What an optimal P, Q and G certificate looks like

Example 1: the cation CH₃O₂S⁺ (SMILES [CH2+]SOO), in 6-31G

The cation CH₃O₂S⁺ (SMILES [CH2+]SOO, with its heavy atoms numbered from the left). Its nuclei are fixed at these points, in Å:
C −0.999 −1.142 0
S 0.557 −0.756 0
O3 0.638 0.843 0
O4 −0.579 1.541 0
H5 −1.264 −2.187 0
H6 −1.8 −0.415 0
H7 −0.317 2.48 0
We keep 24 electrons in 38 localized RHF/6-31G orbitals, and freeze 16 core electrons. Filled in Hartree–Fock: 1 = σ(C–S), 2 = πz(C–S), 3 = σ(C–H5), 4 = σ(C–H6), 5 = sp(S), 6 = σ(S–O3), 7 = sp(O3), 8 = pz(O3), 9 = σ(O3–O4), 10 = sp(O4), 11 = pz(O4), 12 = σ(O4–H7). Empty: 13 = σ*(C–S), 14 = πz*(C–S), 15 = σ*(C–H5), 16 = σ*(C–H6), 17 = σ*(S–O3), 18 = σ*(O3–O4), 19 = σ*(O4–H7). Outer (empty, and beyond the valence shells): 20–23 = s, px, py, pz on C; 24–27 = s, px, py, pz on S; 28–31 = s, px, py, pz on O3; 32–35 = s, px, py, pz on O4; 36 = s on H5; 37 = s on H6; 38 = s on H7.

H is the Hamiltonian in these orbitals, defined by its integrals rounded to doubles, and E₀ is its lowest singlet energy, in this finite basis and not the continuum. Energies are in millihartree, measured from the Hartree–Fock energy, rounded to −586.23718 hartree. Hartree–Fock means the solution that our iterations reach, which need not be the lowest. Bounds are proved, rounding errors included, and other numbers are only computed. The bounds are rounded outwards, and the windows between them come from the printed numbers. A solve can stop short of its optimum, usually by under 0.1 millihartree, so two solves of the same program can differ slightly.

A lower bound L comes from a semidefinite program that writes H − L as a sum of squares, plus terms that vanish at this electron number and spin. The P, Q and G conditions supply the squares O†O in which O is a sum of terms a_p a_q (P), of terms a†_p a†_q (Q), or of terms a†_p a_q and a constant (G).

An upper bound comes from a trial state, for which we try two or more choices of orbitals and starting point, suggested by a rough solve of a larger program that also has squares of cubic operators, and keep the most promising. Apart from the bound, we compute the state's second-order perturbation correction, from a random sample of its terms if there are too many to sum.

A selected-CI trial state of about 1 million determinants in localized orbitals gives E₀ ≤ −425.3, and second-order perturbation theory would lower its energy by 13.1. P, Q and G give E₀ ≥ −576.8, so the window between the bounds is 151.5 wide.

Each condition splits into blocks by the spin of O. Singlet P has the terms b(p,q) = (a_p↑ a_q↓ + a_q↑ a_p↓)/√2 and b(p,p) = a_p↑ a_p↓, and singlet Q has their adjoints. Singlet G has e(p,q) = (a†_p↑ a_q↑ + a†_p↓ a_q↓)/√2. For a triplet block we show one spin component, which carries the weight of all three. Every term of G has its Hartree–Fock mean subtracted. A block's weight is the sum of its squared coefficients, its rank counts its orthogonal squares that weigh over 1 millihartree, and its slack is the mean of its squares in the trial state. The slacks add up to the window, apart from rounding. A spin multiplet of squares counts once in the rank, and in full in the weight.
block | rank | weight | slack
singlet P | 321 | 16000 | 10.96
triplet P | 229 | 35000 | 11.29
singlet Q | 47 | 3900 | 13.15
triplet Q | 16 | 1700 | 4.49
singlet G | 318 | 47000 | 86.37
triplet G | 191 | 21000 | 25.06

Let Z be a block's Gram matrix, so that its squares sum to Σ Z_AB A†B over its terms A and B. A term's weight is Z_AA. Completing the square on A splits off Z_AA O†O, with O = Σ_B (Z_AB/Z_AA) B. The bound is tight only if O nearly annihilates the ground state. If Hartree–Fock dominates that state, O is built mostly of terms that annihilate Hartree–Fock, and uses the other terms X to cancel what correlation leaves. If X is nearly orthogonal to the rest of those, its best coefficient is about −Σ_B c_B ⟨X†B⟩/⟨X†X⟩, where the c_B are the coefficients of the terms that annihilate Hartree–Fock. Below, means are in the trial state, in thousandths.

Singlet P. Here are some of its heaviest terms.
term | orbitals | weight
b(38,38) | outer s(H7) | 320
b(36,36) | outer s(H5) | 290
b(38,19) | outer s(H7) and σ*(O4–H7) | 280
b(37,37) | outer s(H6) | 270
b(36,15) | outer s(H5) and σ*(C–H5) | 260
b(37,16) | outer s(H6) and σ*(C–H6) | 240
b(37,4) | outer s(H6) and σ(C–H6) | 230
b(36,3) | outer s(H5) and σ(C–H5) | 210

Complete the square on b(38,38). The largest term of O that doesn't annihilate Hartree–Fock is X = b(12,12), for σ(O4–H7), with ⟨X†X⟩ = 983. The largest that do are these.
term B | orbitals | coefficient | ⟨B†B⟩ | ⟨X†B⟩
b(38,38) | outer s(H7) | 1.00 | 0.27 | −14
b(38,19) | outer s(H7) and σ*(O4–H7) | 0.40 | 0.48 | −19
b(19,19) | σ*(O4–H7) | 0.39 | 6.4 | −71
b(38,12) | outer s(H7) and σ(O4–H7) | −0.31 | 0.34 | 3
b(19,12) | σ*(O4–H7) and σ(O4–H7) | −0.19 | 6.8 | −11
b(38,34) | outer s(H7) and outer py(O4) | 0.14 | 0.016 | −3
b(38,33) | outer s(H7) and outer px(O4) | 0.11 | 0.018 | 0
b(34,32) | outer py(O4) and outer s(O4) | 0.10 | 0.42 | −6
These suggest −(−1.00·14 − 0.40·19 − 0.39·71 − 0.31·3 + 0.19·11 − 0.14·3 − 0.10·6)/983 = 0.050 for the coefficient of X, and the certificate has 0.069.
With only the terms that annihilate Hartree–Fock, ⟨O†O⟩ would be 3.1. With all its terms it is 0.59.

Complete the square on b(37,37). The largest term of O that doesn't annihilate Hartree–Fock is X = b(4,4), for σ(C–H6), with ⟨X†X⟩ = 981. The largest that do are these.
term B | orbitals | coefficient | ⟨B†B⟩ | ⟨X†B⟩
b(37,37) | outer s(H6) | 1.00 | 0.38 | −19
b(16,16) | σ*(C–H6) | 0.41 | 6.1 | −75
b(37,4) | outer s(H6) and σ(C–H6) | −0.34 | 0.61 | 7
b(37,16) | outer s(H6) and σ*(C–H6) | 0.34 | 0.18 | −12
b(16,4) | σ*(C–H6) and σ(C–H6) | −0.30 | 4.6 | −16
b(22,16) | outer py(C) and σ*(C–H6) | 0.08 | 0.14 | 6
b(22,4) | outer py(C) and σ(C–H6) | −0.08 | 1.8 | 2
b(20,16) | outer s(C) and σ*(C–H6) | 0.08 | 0.11 | 5
These suggest −(−1.00·19 − 0.41·75 − 0.34·7 − 0.34·12 + 0.30·16 + 0.08·6 − 0.08·2 + 0.08·5)/981 = 0.052 for the coefficient of X, and the certificate has 0.074.
With only the terms that annihilate Hartree–Fock, ⟨O†O⟩ would be 3.1. With all its terms it is 0.62.

Triplet P. Here are some of its heaviest terms.
term | orbitals | weight
a36↑ a3↑ | outer s(H5) and σ(C–H5) | 1100
a37↑ a4↑ | outer s(H6) and σ(C–H6) | 1100
a32↑ a11↑ | outer s(O4) and pz(O4) | 960
a31↑ a8↑ | outer pz(O3) and pz(O3) | 920
a38↑ a12↑ | outer s(H7) and σ(O4–H7) | 800
a28↑ a7↑ | outer s(O3) and sp(O3) | 740
a28↑ a8↑ | outer s(O3) and pz(O3) | 720
a32↑ a10↑ | outer s(O4) and sp(O4) | 670

Complete the square on a36↑ a3↑. Its largest terms are these.
term B | orbitals | coefficient | ⟨B†B⟩
a36↑ a3↑ | outer s(H5) and σ(C–H5) | 1.00 | 0.051
a15↑ a3↑ | σ*(C–H5) and σ(C–H5) | 0.40 | 1.3
a36↑ a6↑ | outer s(H5) and σ(S–O3) | 0.11 | 0.83
a36↑ a4↑ | outer s(H5) and σ(C–H6) | −0.09 | 0.81
a36↑ a1↑ | outer s(H5) and σ(C–S) | −0.08 | 0.80
With only the terms that annihilate Hartree–Fock, ⟨O†O⟩ would be 0.14. With all its terms it is 0.15.

Complete the square on a32↑ a10↑. The largest term of O that doesn't annihilate Hartree–Fock is X = a10↑ a4↑, for sp(O4) and σ(C–H6), with ⟨X†X⟩ = 977. The largest that do are these.
term B | orbitals | coefficient | ⟨B†B⟩ | ⟨X†B⟩
a32↑ a10↑ | outer s(O4) and sp(O4) | 1.00 | 0.71 | 0
a35↑ a11↑ | outer pz(O4) and pz(O4) | 0.73 | 0.59 | 0
a33↑ a10↑ | outer px(O4) and sp(O4) | −0.71 | 1.4 | 1
a34↑ a10↑ | outer py(O4) and sp(O4) | −0.50 | 1.3 | 1
a34↑ a12↑ | outer py(O4) and σ(O4–H7) | 0.32 | 1.4 | 0
a19↑ a12↑ | σ*(O4–H7) and σ(O4–H7) | −0.28 | 1.6 | 0
a33↑ a9↑ | outer px(O4) and σ(O3–O4) | 0.28 | 2.1 | 0
a34↑ a9↑ | outer py(O4) and σ(O3–O4) | −0.23 | 1.8 | 0
These suggest −(−0.71·1 − 0.50·1)/977 = 0.001 for the coefficient of X, and the certificate has 0.006.
With only the terms that annihilate Hartree–Fock, ⟨O†O⟩ would be 0.48. With all its terms it is 0.50.

Singlet Q. Here are some of its heaviest terms.
term | orbitals | weight
b(7,7)† | sp(O3) | 350
b(10,10)† | sp(O4) | 330
b(5,5)† | sp(S) | 300
b(3,3)† | σ(C–H5) | 220
b(4,4)† | σ(C–H6) | 210
b(12,12)† | σ(O4–H7) | 210
b(6,6)† | σ(S–O3) | 160
b(1,1)† | σ(C–S) | 150

Complete the square on b(7,7)†. The largest term of O that doesn't annihilate Hartree–Fock is X = b(18,18)†, for σ*(O3–O4), with ⟨X†X⟩ = 957. The largest that do are these.
term B | orbitals | coefficient | ⟨B†B⟩ | ⟨X†B⟩
b(7,7)† | sp(O3) | 1.00 | 3.7 | −24
b(8,8)† | pz(O3) | 0.29 | 5.0 | −17
b(6,6)† | σ(S–O3) | 0.20 | 7.6 | −8
b(9,9)† | σ(O3–O4) | 0.19 | 15.8 | −117
b(7,6)† | sp(O3) and σ(S–O3) | 0.15 | 2.2 | −1
These suggest −(−1.00·24 − 0.29·17 − 0.20·8 − 0.19·117 − 0.15·1)/957 = 0.055 for the coefficient of X, and the certificate has 0.081.
With only the terms that annihilate Hartree–Fock, ⟨O†O⟩ would be 8.4. With all its terms it is 4.0.

Triplet Q. Here are some of its heaviest terms.
term | orbitals | weight
a†18↑ a†9↑ | σ*(O3–O4) and σ(O3–O4) | 400
a†17↑ a†6↑ | σ*(S–O3) and σ(S–O3) | 350
a†13↑ a†1↑ | σ*(C–S) and σ(C–S) | 91
a†18↑ a†10↑ | σ*(O3–O4) and sp(O4) | 75
a†14↑ a†2↑ | πz*(C–S) and πz(C–S) | 57
a†18↑ a†7↑ | σ*(O3–O4) and sp(O3) | 48
a†19↑ a†12↑ | σ*(O4–H7) and σ(O4–H7) | 44
a†18↑ a†12↑ | σ*(O3–O4) and σ(O4–H7) | 41

Complete the square on a†18↑ a†9↑. The largest term of O that doesn't annihilate Hartree–Fock is X = a†33↑ a†18↑, for outer px(O4) and σ*(O3–O4), with ⟨X†X⟩ = 965. The largest that do are these.
term B | orbitals | coefficient | ⟨B†B⟩ | ⟨X†B⟩
a†18↑ a†9↑ | σ*(O3–O4) and σ(O3–O4) | 1.00 | 5.1 | −9
a†19↑ a†12↑ | σ*(O4–H7) and σ(O4–H7) | −0.27 | 3.0 | 0
a†17↑ a†6↑ | σ*(S–O3) and σ(S–O3) | −0.24 | 4.4 | 0
a†18↑ a†10↑ | σ*(O3–O4) and sp(O4) | 0.21 | 6.7 | 1
a†18↑ a†6↑ | σ*(O3–O4) and σ(S–O3) | 0.20 | 15.9 | 1
a†18↑ a†7↑ | σ*(O3–O4) and sp(O3) | 0.16 | 7.7 | 3
a†18↑ a†12↑ | σ*(O3–O4) and σ(O4–H7) | 0.14 | 10.8 | 0
a†32↑ a†10↑ | outer s(O4) and sp(O4) | 0.12 | 7.8 | 0
These suggest −(−1.00·9 + 0.21·1 + 0.20·1 + 0.16·3)/965 = 0.008 for the coefficient of X, and the certificate has 0.008.
With only the terms that annihilate Hartree–Fock, ⟨O†O⟩ would be 3.5. With all its terms it is 3.3.

Singlet G. Here are some of its heaviest terms.
term | orbitals | weight
e(11,35) | outer pz(O4) → pz(O4) | 750
e(8,31) | outer pz(O3) → pz(O3) | 710
e(9,18) | σ*(O3–O4) → σ(O3–O4) | 680
e(12,12) | σ(O4–H7) | 620
e(12,38) | outer s(H7) → σ(O4–H7) | 590
e(7,28) | outer s(O3) → sp(O3) | 570
e(4,16) | σ*(C–H6) → σ(C–H6) | 550
e(10,32) | outer s(O4) → sp(O4) | 540

Complete the square on e(11,35). The largest term of O that doesn't annihilate Hartree–Fock is X = e(35,11), for pz(O4) → outer pz(O4), with ⟨X†X⟩ = 993. The largest that do are these.
term B | orbitals | coefficient | ⟨B†B⟩ | ⟨X†B⟩
e(11,35) | outer pz(O4) → pz(O4) | 1.00 | 11.8 | −49
e(10,32) | outer s(O4) → sp(O4) | 0.50 | 3.6 | −33
e(11,11) | pz(O4) | −0.32 | 15.2 | −6
e(12,19) | σ*(O4–H7) → σ(O4–H7) | −0.31 | 11.6 | 47
e(10,10) | sp(O4) | −0.28 | 14.1 | 0
These suggest −(−1.00·49 − 0.50·33 + 0.32·6 − 0.31·47)/993 = 0.079 for the coefficient of X, and the certificate has 0.139.
With only the terms that annihilate Hartree–Fock, ⟨O†O⟩ would be 59.6. With all its terms it is 3.7.

Complete the square on e(12,38). The largest term of O that doesn't annihilate Hartree–Fock is X = e(19,12), for σ(O4–H7) → σ*(O4–H7), with ⟨X†X⟩ = 989. The largest that do are these.
term B | orbitals | coefficient | ⟨B†B⟩ | ⟨X†B⟩
e(12,38) | outer s(H7) → σ(O4–H7) | 1.00 | 0.59 | −13
e(12,19) | σ*(O4–H7) → σ(O4–H7) | 0.35 | 11.6 | −71
e(12,12) | σ(O4–H7) | −0.21 | 18.9 | 7
e(10,38) | outer s(H7) → sp(O4) | −0.19 | 0.064 | 2
e(19,19) | σ*(O4–H7) | −0.18 | 17.1 | −6
e(10,19) | σ*(O4–H7) → sp(O4) | −0.16 | 1.2 | 17
e(12,32) | outer s(O4) → σ(O4–H7) | −0.15 | 0.38 | 5
These suggest −(−1.00·13 − 0.35·71 − 0.21·7 − 0.19·2 + 0.18·6 − 0.16·17 − 0.15·5)/989 = 0.043 for the coefficient of X, and the certificate has 0.056.
With only the terms that annihilate Hartree–Fock, ⟨O†O⟩ would be 4.7. With all its terms it is 0.80.

Triplet G. Here are some of its heaviest terms.
term | orbitals | weight
a†4↓ a37↑ | outer s(H6) → σ(C–H6) | 680
a†3↓ a36↑ | outer s(H5) → σ(C–H5) | 660
a†12↓ a38↑ | outer s(H7) → σ(O4–H7) | 560
a†12↓ a19↑ | σ*(O4–H7) → σ(O4–H7) | 340
a†3↓ a15↑ | σ*(C–H5) → σ(C–H5) | 330
a†4↓ a16↑ | σ*(C–H6) → σ(C–H6) | 320
a†8↓ a31↑ | outer pz(O3) → pz(O3) | 290
a†11↓ a32↑ | outer s(O4) → pz(O4) | 290

Complete the square on a†4↓ a37↑. The largest term of O that doesn't annihilate Hartree–Fock is X = a†16↓ a4↑, for σ(C–H6) → σ*(C–H6), with ⟨X†X⟩ = 984. The largest that do are these.
term B | orbitals | coefficient | ⟨B†B⟩ | ⟨X†B⟩
a†4↓ a37↑ | outer s(H6) → σ(C–H6) | 1.00 | 0.58 | 9
a†4↓ a16↑ | σ*(C–H6) → σ(C–H6) | 0.42 | 6.7 | 75
a†4↓ a22↑ | outer py(C) → σ(C–H6) | 0.13 | 0.33 | −4
a†37↓ a37↑ | outer s(H6) | −0.08 | 0.62 | 0
a†4↓ a21↑ | outer px(C) → σ(C–H6) | −0.08 | 0.30 | 4
a†4↓ a20↑ | outer s(C) → σ(C–H6) | 0.07 | 0.23 | −4
These suggest −(1.00·9 + 0.42·75 − 0.13·4 − 0.08·4 − 0.07·4)/984 = −0.040 for the coefficient of X, and the certificate has −0.048.
With only the terms that annihilate Hartree–Fock, ⟨O†O⟩ would be 2.4. With all its terms it is 0.31.

Complete the square on a†11↓ a32↑. The largest term of O that doesn't annihilate Hartree–Fock is X = a†32↓ a11↑, for pz(O4) → outer s(O4), with ⟨X†X⟩ = 986. The largest that do are these.
term B | orbitals | coefficient | ⟨B†B⟩ | ⟨X†B⟩
a†11↓ a32↑ | outer s(O4) → pz(O4) | 1.00 | 0.71 | 11
a†12↓ a35↑ | outer pz(O4) → σ(O4–H7) | 0.31 | 1.2 | 7
a†10↓ a35↑ | outer pz(O4) → sp(O4) | 0.29 | 1.1 | 21
a†11↓ a33↑ | outer px(O4) → pz(O4) | 0.25 | 0.61 | 0
a†9↓ a35↑ | outer pz(O4) → σ(O3–O4) | 0.13 | 1.3 | 1
a†35↓ a32↑ | outer s(O4) → outer pz(O4) | −0.12 | 2.4 | 0
a†11↓ a37↑ | outer s(H6) → pz(O4) | −0.10 | 0.029 | 0
These suggest −(1.00·11 + 0.31·7 + 0.29·21 + 0.13·1)/986 = −0.020 for the coefficient of X, and the certificate has −0.035.
With only the terms that annihilate Hartree–Fock, ⟨O†O⟩ would be 1.3. With all its terms it is 0.69.

Example 2: sulfine with its H4–C–S–O dihedral at 160°, in cc-pVDZ

The definitions and methods carry over from above, with every symbol now referring to this example.

Sulfine (CH₂OS, SMILES C=S=O), turned about its C–S bond so that the dihedral H4–C–S–O is 160° (from 180°). Its nuclei are fixed at these points, in Å:
C 0.008 0.333 −1.319
S −0.028 −0.446 0.111
O 0.043 0.5 1.22
H4 0.29 −0.235 −2.185
H5 −0.233 1.373 −1.433
We keep 18 electrons in 49 localized RHF/cc-pVDZ orbitals, and freeze 14 core electrons. Filled in Hartree–Fock: 1 = σ(C–S), 2 = π(C–S), 3 = σ(C–H4), 4 = σ(C–H5), 5 = sp(S), 6 = σ(S–O), 7 = sp(O), 8 = p(O), 9 = p′(O). Empty: 10 = σ*(C–S), 11 = π*(C–S–O), 12 = σ*(C–H4), 13 = σ*(C–H5), 14 = σ*(S–O). Outer (empty, and beyond the valence shells): 15–23 = s, px, py, pz, dxy, dyz, dz², dxz, dx²−y² on C; 24–32 = s, px, py, pz, dxy, dyz, dz², dxz, dx²−y² on S; 33–41 = s, px, py, pz, dxy, dyz, dz², dxz, dx²−y² on O; 42–45 = s, px, py, pz on H4; 46–49 = s, px, py, pz on H5.

Energies are in millihartree, measured from the Hartree–Fock energy, rounded to −511.32545 hartree.

A selected-CI trial state of about 1.6 million determinants in localized orbitals gives E₀ ≤ −478.8, and second-order perturbation theory would lower its energy by 24.1. P, Q and G give E₀ ≥ −670.5, so the window between the bounds is 191.7 wide.

block | rank | weight | slack
singlet P | 804 | 64000 | 29.71
triplet P | 656 | 140000 | 21.31
singlet Q | 26 | 2000 | 9.15
triplet Q | 2 | 95 | 0.29
singlet G | 359 | 85000 | 99.92
triplet G | 208 | 40000 | 31.28

Singlet P. Here are some of its heaviest terms.
term | orbitals | weight
b(48,48) | outer py(H5) | 540
b(45,45) | outer pz(H4) | 520
b(38,38) | outer dyz(O) | 510
b(49,49) | outer pz(H5) | 500
b(39,39) | outer dz²(O) | 500
b(43,43) | outer px(H4) | 480
b(47,47) | outer px(H5) | 480
b(41,41) | outer dx²−y²(O) | 460

Complete the square on b(48,48). The largest term of O that doesn't annihilate Hartree–Fock is X = b(4,4), for σ(C–H5), with ⟨X†X⟩ = 978. The largest that do are these.
term B | orbitals | coefficient | ⟨B†B⟩ | ⟨X†B⟩
b(48,48) | outer py(H5) | 1.00 | 0.17 | −13
b(48,13) | outer py(H5) and σ*(C–H5) | −0.28 | 0.024 | 2
b(46,13) | outer s(H5) and σ*(C–H5) | 0.25 | 0.16 | −11
b(13,13) | σ*(C–H5) | 0.24 | 5.7 | −72
b(46,46) | outer s(H5) | 0.20 | 0.30 | −16
b(49,49) | outer pz(H5) | 0.19 | 0.36 | −18
These suggest −(−1.00·13 − 0.28·2 − 0.25·11 − 0.24·72 − 0.20·16 − 0.19·18)/978 = 0.041 for the coefficient of X, and the certificate has 0.060.
With only the terms that annihilate Hartree–Fock, ⟨O†O⟩ would be 2.3. With all its terms it is 0.21.

Complete the square on b(47,47). The largest term of O that doesn't annihilate Hartree–Fock is X = b(4,4), for σ(C–H5), with ⟨X†X⟩ = 978. The largest that do are these.
term B | orbitals | coefficient | ⟨B†B⟩ | ⟨X†B⟩
b(47,47) | outer px(H5) | 1.00 | 0.39 | −19
b(13,13) | σ*(C–H5) | 0.25 | 5.7 | −72
b(46,13) | outer s(H5) and σ*(C–H5) | 0.22 | 0.16 | −11
b(49,49) | outer pz(H5) | 0.22 | 0.36 | −18
b(48,48) | outer py(H5) | 0.21 | 0.17 | −13
b(46,4) | outer s(H5) and σ(C–H5) | −0.18 | 0.63 | 6
b(13,4) | σ*(C–H5) and σ(C–H5) | −0.17 | 5.0 | −7
b(48,13) | outer py(H5) and σ*(C–H5) | −0.16 | 0.024 | 2
These suggest −(−1.00·19 − 0.25·72 − 0.22·11 − 0.22·18 − 0.21·13 − 0.18·6 + 0.17·7 − 0.16·2)/978 = 0.047 for the coefficient of X, and the certificate has 0.068.
With only the terms that annihilate Hartree–Fock, ⟨O†O⟩ would be 3.0. With all its terms it is 0.29.

Triplet P. Here are some of its heaviest terms.
term | orbitals | weight
a48↑ a4↑ | outer py(H5) and σ(C–H5) | 2600
a45↑ a3↑ | outer pz(H4) and σ(C–H4) | 2400
a44↑ a3↑ | outer py(H4) and σ(C–H4) | 2000
a43↑ a3↑ | outer px(H4) and σ(C–H4) | 1900
a49↑ a4↑ | outer pz(H5) and σ(C–H5) | 1800
a38↑ a8↑ | outer dyz(O) and p(O) | 1400
a41↑ a37↑ | outer dx²−y²(O) and outer dxy(O) | 1400
a39↑ a8↑ | outer dz²(O) and p(O) | 1300

Complete the square on a48↑ a4↑. Its largest terms are these.
term B | orbitals | coefficient | ⟨B†B⟩
a48↑ a4↑ | outer py(H5) and σ(C–H5) | 1.00 | 0.037
a13↑ a4↑ | σ*(C–H5) and σ(C–H5) | 0.11 | 1.9
a48↑ a46↑ | outer py(H5) and outer s(H5) | −0.10 | under 0.001
a23↑ a4↑ | outer dx²−y²(C) and σ(C–H5) | −0.10 | 1.1
a46↑ a4↑ | outer s(H5) and σ(C–H5) | 0.09 | 0.12
a48↑ a13↑ | outer py(H5) and σ*(C–H5) | −0.08 | 0.0094
With only the terms that annihilate Hartree–Fock, ⟨O†O⟩ would be 0.02. With all its terms it is 0.02.

Complete the square on a38↑ a8↑. Its largest terms are these.
term B | orbitals | coefficient | ⟨B†B⟩
a38↑ a8↑ | outer dyz(O) and p(O) | 1.00 | 0.80
a39↑ a6↑ | outer dz²(O) and σ(S–O) | 0.36 | 1.3
a39↑ a7↑ | outer dz²(O) and sp(O) | −0.31 | 1.3
a41↑ a6↑ | outer dx²−y²(O) and σ(S–O) | 0.25 | 1.5
a41↑ a8↑ | outer dx²−y²(O) and p(O) | 0.24 | 1.1
a33↑ a8↑ | outer s(O) and p(O) | 0.21 | 2.7
With only the terms that annihilate Hartree–Fock, ⟨O†O⟩ would be 0.36. With all its terms it is 0.36.

Singlet Q. Here are some of its heaviest terms.
term | orbitals | weight
b(6,6)† | σ(S–O) | 200
b(7,7)† | sp(O) | 190
b(4,4)† | σ(C–H5) | 170
b(3,3)† | σ(C–H4) | 170
b(1,1)† | σ(C–S) | 160
b(5,5)† | sp(S) | 130
b(8,7)† | p(O) and sp(O) | 110
b(8,8)† | p(O) | 100

Complete the square on b(6,6)†. The largest term of O that doesn't annihilate Hartree–Fock is X = b(14,14)†, for σ*(S–O), with ⟨X†X⟩ = 969. The largest that do are these.
term B | orbitals | coefficient | ⟨B†B⟩ | ⟨X†B⟩
b(6,6)† | σ(S–O) | 1.00 | 5.2 | −54
b(8,8)† | p(O) | 0.20 | 5.1 | −17
b(9,9)† | p′(O) | 0.17 | 15.0 | −16
b(7,6)† | sp(O) and σ(S–O) | 0.14 | 1.6 | 14
b(7,7)† | sp(O) | 0.14 | 3.6 | −16
b(9,2)† | p′(O) and π(C–S) | 0.07 | 12.1 | −7
These suggest −(−1.00·54 − 0.20·17 − 0.17·16 + 0.14·14 − 0.14·16 − 0.07·7)/969 = 0.063 for the coefficient of X, and the certificate has 0.087.
With only the terms that annihilate Hartree–Fock, ⟨O†O⟩ would be 8.6. With all its terms it is 4.5.

Triplet Q. Here are some of its heaviest terms.
term | orbitals | weight
a†9↑ a†8↑ | p′(O) and p(O) | 53
a†14↑ a†6↑ | σ*(S–O) and σ(S–O) | 22

Complete the square on a†9↑ a†8↑. The largest term of O that doesn't annihilate Hartree–Fock is X = a†11↑ a†10↑, for π*(C–S–O) and σ*(C–S), with ⟨X†X⟩ = 916. The largest that do are these.
term B | orbitals | coefficient | ⟨B†B⟩ | ⟨X†B⟩
a†9↑ a†8↑ | p′(O) and p(O) | 1.00 | 2.3 | −19
a†8↑ a†2↑ | p(O) and π(C–S) | 0.14 | 0.77 | −6
a†2↑ a†1↑ | π(C–S) and σ(C–S) | 0.10 | 2.1 | −27
a†9↑ a†1↑ | p′(O) and σ(C–S) | −0.09 | 0.78 | 9
a†5↑ a†2↑ | sp(S) and π(C–S) | 0.06 | 1.8 | −15
a†9↑ a†6↑ | p′(O) and σ(S–O) | 0.05 | 2.1 | −4
These suggest −(−1.00·19 − 0.14·6 − 0.10·27 − 0.09·9 − 0.06·15 − 0.05·4)/916 = 0.027 for the coefficient of X, and the certificate has 0.034.
With only the terms that annihilate Hartree–Fock, ⟨O†O⟩ would be 3.0. With all its terms it is 1.3.

Singlet G. Here are some of its heaviest terms.
term | orbitals | weight
e(4,48) | outer py(H5) → σ(C–H5) | 1300
e(3,45) | outer pz(H4) → σ(C–H4) | 1200
e(3,44) | outer py(H4) → σ(C–H4) | 1100
e(3,43) | outer px(H4) → σ(C–H4) | 990
e(4,47) | outer px(H5) → σ(C–H5) | 980
e(4,49) | outer pz(H5) → σ(C–H5) | 960
e(8,38) | outer dyz(O) → p(O) | 800
e(7,33) | outer s(O) → sp(O) | 790

Complete the square on e(4,48). The largest term of O that doesn't annihilate Hartree–Fock is X = e(13,4), for σ(C–H5) → σ*(C–H5), with ⟨X†X⟩ = 983. The largest that do are these.
term B | orbitals | coefficient | ⟨B†B⟩ | ⟨X†B⟩
e(4,48) | outer py(H5) → σ(C–H5) | 1.00 | 0.47 | 1
e(4,13) | σ*(C–H5) → σ(C–H5) | 0.15 | 9.3 | −72
e(4,46) | outer s(H5) → σ(C–H5) | 0.15 | 1.1 | −8
e(46,48) | outer py(H5) → outer s(H5) | −0.14 | 0.50 | 0
e(2,47) | outer px(H5) → π(C–S) | −0.09 | 0.23 | 10
e(48,48) | outer py(H5) | −0.09 | 0.61 | 0
e(4,4) | σ(C–H5) | −0.08 | 26.4 | 5
These suggest −(1.00·1 − 0.15·72 − 0.15·8 − 0.09·10 − 0.08·5)/983 = 0.013 for the coefficient of X, and the certificate has 0.022.
With only the terms that annihilate Hartree–Fock, ⟨O†O⟩ would be 1.2. With all its terms it is 0.23.

Complete the square on e(3,45). The largest term of O that doesn't annihilate Hartree–Fock is X = e(12,3), for σ(C–H4) → σ*(C–H4), with ⟨X†X⟩ = 983. The largest that do are these.
term B | orbitals | coefficient | ⟨B†B⟩ | ⟨X†B⟩
e(3,45) | outer pz(H4) → σ(C–H4) | 1.00 | 0.54 | −1
e(3,42) | outer s(H4) → σ(C–H4) | −0.15 | 1.0 | −8
e(3,12) | σ*(C–H4) → σ(C–H4) | −0.14 | 9.3 | −72
e(3,44) | outer py(H4) → σ(C–H4) | 0.14 | 0.65 | −1
e(42,45) | outer pz(H4) → outer s(H4) | −0.13 | 0.58 | 0
e(4,45) | outer pz(H4) → σ(C–H5) | −0.12 | 0.035 | −2
These suggest −(−1.00·1 + 0.15·8 + 0.14·72 − 0.14·1 + 0.12·2)/983 = −0.011 for the coefficient of X, and the certificate has −0.021.
With only the terms that annihilate Hartree–Fock, ⟨O†O⟩ would be 1.3. With all its terms it is 0.26.

Triplet G. Here are some of its heaviest terms.
term | orbitals | weight
a†4↓ a48↑ | outer py(H5) → σ(C–H5) | 1200
a†3↓ a45↑ | outer pz(H4) → σ(C–H4) | 1200
a†3↓ a44↑ | outer py(H4) → σ(C–H4) | 950
a†4↓ a49↑ | outer pz(H5) → σ(C–H5) | 930
a†4↓ a47↑ | outer px(H5) → σ(C–H5) | 890
a†3↓ a43↑ | outer px(H4) → σ(C–H4) | 890
a†8↓ a38↑ | outer dyz(O) → p(O) | 520
a†9↓ a37↑ | outer dxy(O) → p′(O) | 470

Complete the square on a†4↓ a48↑. The largest term of O that doesn't annihilate Hartree–Fock is X = a†48↓ a4↑, for σ(C–H5) → outer py(H5), with ⟨X†X⟩ = 984. The largest that do are these.
term B | orbitals | coefficient | ⟨B†B⟩ | ⟨X†B⟩
a†4↓ a48↑ | outer py(H5) → σ(C–H5) | 1.00 | 0.33 | 13
a†3↓ a49↑ | outer pz(H5) → σ(C–H4) | 0.09 | 0.025 | 0
a†1↓ a48↑ | outer py(H5) → σ(C–S) | −0.09 | 0.015 | −1
a†4↓ a23↑ | outer dx²−y²(C) → σ(C–H5) | −0.08 | 0.37 | 3
a†2↓ a47↑ | outer px(H5) → π(C–S) | −0.07 | 0.050 | 0
a†3↓ a48↑ | outer py(H5) → σ(C–H4) | −0.06 | 0.020 | 0
a†1↓ a49↑ | outer pz(H5) → σ(C–S) | −0.06 | 0.026 | 0
These suggest −(1.00·13 + 0.09·1 − 0.08·3)/984 = −0.013 for the coefficient of X, and the certificate has −0.016.
With only the terms that annihilate Hartree–Fock, ⟨O†O⟩ would be 0.34. With all its terms it is 0.06.

Complete the square on a†4↓ a49↑. The largest term of O that doesn't annihilate Hartree–Fock is X = a†49↓ a4↑, for σ(C–H5) → outer pz(H5), with ⟨X†X⟩ = 984. The largest that do are these.
term B | orbitals | coefficient | ⟨B†B⟩ | ⟨X†B⟩
a†4↓ a49↑ | outer pz(H5) → σ(C–H5) | 1.00 | 0.60 | 18
a†4↓ a18↑ | outer pz(C) → σ(C–H5) | −0.17 | 0.21 | 4
a†13↓ a49↑ | outer pz(H5) → σ*(C–H5) | 0.09 | 0.72 | 0
a†4↓ a48↑ | outer py(H5) → σ(C–H5) | −0.08 | 0.33 | 0
a†4↓ a24↑ | outer s(S) → σ(C–H5) | 0.06 | 0.043 | 0
a†3↓ a49↑ | outer pz(H5) → σ(C–H4) | −0.06 | 0.025 | −1
a†3↓ a44↑ | outer py(H4) → σ(C–H4) | 0.05 | 0.53 | 0
These suggest −(1.00·18 − 0.17·4 + 0.06·1)/984 = −0.018 for the coefficient of X, and the certificate has −0.021.
With only the terms that annihilate Hartree–Fock, ⟨O†O⟩ would be 0.54. With all its terms it is 0.08.